TM gap above band 1 of a square photonic crystal of round rods, with plane group p4mm

Light in the plane of an infinite crystal obeys −∇²E = (2πν)² εE, for the field perpendicular to the plane, where ν is 1 over the vacuum wavelength. The cell is spanned by perpendicular vectors of length 1. With centres in fractional coordinates, ε = 12 in a disc of radius 0.2 centred at (1/2, 1/2); and ε = 1 elsewhere. Bound max ν₁(k) and min ν₂(k) over the Brillouin zone.

Bounds, including that on |k|, are rounded outwards (lower ones down, upper ones up). So are the percentages that bound gap/midgap, which come from the printed bounds on ν.

Wave vectors are listed in the reciprocal basis, so exp(2πi G·r) is periodic for integers G = (h, j), and |G|² = h² + j². The discs fill f = π×0.2² ≈ 0.12566 of the cell. So ε has mean 2.382 and Fourier coefficients 11 × f F S, where F = 2J₁(x)/x at x = 2π|G| × radius, and S is the mean of exp(−2πi G·r) over the centres. These are the first few, with each entry calculated from unrounded values:

G | G² | x | F | S | coefficient
(1, 0) | 1 | 1.26 | 0.815 | −1 | −1.127
(1, 1) | 2 | 1.78 | 0.654 | 1 | 0.904
(2, 0) | 4 | 2.51 | 0.393 | 1 | 0.543
(2, 1) | 5 | 2.81 | 0.289 | −1 | −0.400
(2, 2) | 8 | 3.55 | 0.064 | 1 | 0.089
(3, 0) | 9 | 3.77 | 0.013 | −1 | −0.018
(3, 1) | 10 | 3.97 | −0.028 | 1 | −0.039

Write [g] for a function's matrix in the kept plane waves. Ritz's method, with [ε], gives upper bounds. By Cauchy–Schwarz, multiplication by a positive g is at least the operator that is [1/g]⁻¹ on those waves and 0 on the rest. Apply that to g = c − ε, with a constant c > 12. The omitted waves then decouple and see ε = c. So replacing [ε] by c − [1/g]⁻¹ gives lower bounds, so long as each omitted wave has |k + G|² ≥ cν².

For example, at k = (1/2, 0) keep the two waves with |k + G|² = 0.25, the next having 1.25. The better standing wave puts 0.1257 + 0.1024 of its square in the discs, so ν₁² ≤ 0.25/(0.2281×12 + 0.7719×1), or ν₁ ≤ 0.267. For ν = 0.225, c ≈ 24.69, and the replacement's larger eigenvalue is c − 1/(0.2281×0.078802 + 0.7719×0.042212) ≈ 4.911, at most |k|²/ν² ≈ 4.938. So ν₁ ≥ 0.225 there.

Symmetry and time reversal leave 1/8 of the zone, a triangle with corners Γ = (0, 0), X = (1/2, 0) and M = (1/2, 1/2). There |k| ≤ 0.708, so c = (least omitted |G| − 0.708)²/0.58², rounded down, serves up to ν = 0.58. Where a coarse search puts the edges:

waves | next G² | c | ν₁ at M | ν₂ at X | time
13 | 5 | 6.94 | ≤ 0.287, no lower bound | ≤ 0.431, no lower bound | 4 ms
45 | 16 | 32.2 | [0.2762, 0.2810] | [0.4104, 0.4181] | 11 ms
137 | 45 | 107 | [0.28004, 0.28071] | [0.4162, 0.4174] | 43 ms
349 | 113 | 292 | [0.28053, 0.28068] | [0.41696, 0.41720] | 0.4 s

With 349 waves, the symmetry points and corners have:

k | vacuum ν² | ν₁ | ν₂
Γ | 0, 1 (×4) | [0.000, 0.001] | [0.545, 0.546]
X | 1/4 (×2) | [0.241, 0.242] | [0.416, 0.418]
M | 1/2 (×4) | [0.280, 0.281] | [0.495, 0.496]

The quadratic form is convex in k. So on a triangle, the top Ritz value in the centre's lowest state is greatest at a corner, and bounds ν₁ from above. Five triangles give ν₁ ≤ 0.2920:

corners | its ν there
Γ, (1/4, 0), (1/4, 1/4) | 0.0272, 0.1565, 0.2198
(1/4, 0), X, (1/4, 1/4) | 0.1628, 0.2765, 0.2097
(1/4, 1/4), X, (1/2, 1/4) | 0.2290, 0.2534, 0.2741
(1/4, 1/4), (1/2, 1/4), (3/8, 3/8) | 0.2250, 0.2750, 0.2689
(3/8, 3/8), (1/2, 1/4), M | 0.2710, 0.2679, 0.2920

For ν₂, take the lower-bound form, replace it by its tangent in k at the centre, and add a large penalty, of rank one, on its own lowest state there. The least eigenvalue is then at most ν₂², and concave in k, so it's least at a corner. Five triangles give ν₂ ≥ 0.3862:

corners | its ν there
Γ, (1/4, 0), (1/4, 1/4) | 0.5239, 0.4651, 0.4568
(1/4, 0), (3/8, 1/8), (1/4, 1/4) | 0.4622, 0.4367, 0.4669
(1/4, 0), X, (3/8, 1/8) | 0.4567, 0.3920, 0.4386
(1/4, 1/4), X, (1/2, 1/4) | 0.4508, 0.3862, 0.4391
(1/4, 1/4), (1/2, 1/4), M | 0.4387, 0.4417, 0.4737

Now bisect the worst cell repeatedly, each half keeping its parent's bound if that is better.

triangles | max ν₁ ≤ | min ν₂ ≥ | gap/midgap ≥ | time
1 + 1 | 0.3714 | 0.3599 | not proved | 0.1 s
5 + 5 | 0.2920 | 0.3862 | 27.7% | 0.7 s
20 + 20 | 0.2807 | 0.4167 | 39.0% | 2.7 s
20 + 80 | 0.2807 | 0.4169 | 39.0% | 8.8 s

So 0.2807 < ν < 0.4169 has no TM mode. Conversely ν₁ ≥ 0.28053 at M and ν₂ ≤ 0.4172 at X, which encloses both edges and limits the ratio to 39.2%. Before rounding, the cutoff's uncertainty in those two levels makes up nearly all of the enclosures' combined width. Those two Ritz states hold 94% and 46% of their electric energy where ε = 12.

TE modes fill this gap: band 1 runs from 0 at Γ to above 0.495 at M.

With 145 waves and other sizes:

radius | max ν₁ | min ν₂
0.17 | [0.306, 0.308] | [0.451, 0.453]
0.19 | [0.287, 0.289] | [0.428, 0.430]
0.21 | [0.272, 0.274] | [0.402, 0.405]
0.23 | [0.260, 0.261] | [0.377, 0.379]

Raising ε anywhere lowers every frequency, so 0.308 < ν < 0.377 stays free of TM modes even if each radius errs independently by up to 0.03.